Classical Heisenberg spins on the NbO net, with J₁ and J₃

The infinite NbO net consists of the integer points (x, y, z) with one or two odd coordinates, with metric R² = x² + y² + z². Each site has a classical unit vector S in three dimensions, and H = Σ J Sᵢ·Sⱼ, counting each pair once, with couplings labelled by symmetry class.

class | R² | example | pairs per site
1 | 1 | (1,0,0) to (1,1,0) | 2
3 | 3 | (1,1,0) to (0,0,1) | 4

Bound the ground-state energy per site, E₀, for (J₁, J₃) = (10, −1), (−3, 1), (2, −1) and (−12, 1).

The Luttinger–Tisza method relaxes |S| = 1 on every site to ⟨|S|²⟩ = 1 on average. The energy is then a quadratic form in Fourier modes, so E₀ ≥ min λ(k), where λ is the lowest eigenvalue of Λ = ½ Σ J e^(ik·r), summed over the separations r from one sublattice to another. Here k·r = ux + vy + wz, and the sublattices are those of (0,0,1), (0,1,0) and (1,0,0). The nonzero upper entries are
Λ₁₁ = Λ₂₂ = Λ₃₃ = 4J₃ cos u cos v cos w
Λ₁₂ = J₁ cos u
Λ₁₃ = J₁ cos v
Λ₂₃ = J₁ cos w

Symmetric points of the zone, with some exact eigenvalues, are:
k₁ = (0°, 0°, 0°): 4J₃ − J₁ (×2), 2J₁ + 4J₃
k₂ = (180°, 0°, 0°): −2J₁ − 4J₃, J₁ − 4J₃ (×2)
k₃ = (90°, 90°, 0°): −J₁, 0, J₁
k₄ = (90°, 90°, 90°): 0 (×3)

For (10, −1), in terms of each class's mean C = ⟨Sᵢ·Sⱼ⟩, the energy per site is E = 20C₁ − 4C₃ ≥ −24. A squared sum of the spins a, b, c, … of a cluster is never negative, and averaging it over the cluster's symmetry images constrains these means. Brackets give the classes of its pairs.
On the tetrahedron a (1,0,0), b (0,1,0), c (1,1,0), d (0,0,1) [ac, bc in class 1; ab, ad, bd in a further class 2, with R² = 2; cd in 3], ⟨|2a + 2b + 3c − d|²⟩ = 18 + 24C₁ − 6C₃, so L₁ = 3 + 4C₁ − C₃ ≥ 0. So E + 16 = 4L₁ + 4(1 + C₁) ≥ 0.
In floating point, λ = −14, −16, −10, 0 at the symmetric points. The least found is −16, at k₂.
Collinear spins at azimuth k·r + φ on the site at r (one φ for each sublattice), with k = (180°, 0°, 0°), φ = (0°, 0°, 180°), all at polar angle 90° (as whenever none is given), have C = (−1, −1) and E = −16. So E₀ = −16. Relative to the size of the upper bound, the gaps were 50% (bonds) and 0 (squares). The lower bound used only ⟨|S|²⟩ = 1, so it holds for every mode. The uniform mode has eigenvalue 16, so at magnetization M, E ≥ −16 + 32M², and a field h ≥ 64, which adds −hM, saturates the spins.

For (−3, 1), E = −6C₁ + 4C₃ ≥ −10.
On the sites of L₁, ⟨|3c + d − 2a − 2b|²⟩ = 18 − 24C₁ + 6C₃, so L₂ = 3 − 4C₁ + C₃ ≥ 0. So E + 7 = (3/2)L₂ + (5/2)(1 + C₃) ≥ 0.
Here λ = −2, −7, −3, 0 at the symmetric points. The least found is −7, at k₂.
Coplanar spins with k = (180°, 0°, 0°), φ = (0°, 120°, 60°) have C = (1/2, −1) and E = −7. So E₀ = −7. The gaps were 43% (bonds) and 0 (squares).

For (2, −1), E = 4C₁ − 4C₃ ≥ −8. Better, E + 6 = L₁ + 3(1 − C₃) ≥ 0.
Here λ = −6, 0, −2, 0 at the symmetric points. The least found is −6, at k₁.
Coplanar spins with k = (0°, 0°, 0°), φ = (0°, 120°, −120°) have C = (−1/2, 1) and E = −6. So E₀ = −6. The gaps were 33% (bonds) and 0 (squares).

For (−12, 1), E = −24C₁ + 4C₃ ≥ −28. Better, E + 20 = 4L₂ + 8(1 − C₁) ≥ 0.
Here λ = −20, −16, −12, 0 at the symmetric points. The least found is −20, at k₁.
Collinear spins with k = (0°, 0°, 0°), φ = (0°, 0°, 0°) have C = (1, 1) and E = −20. So E₀ = −20. The gaps were 40% (bonds) and 0 (squares).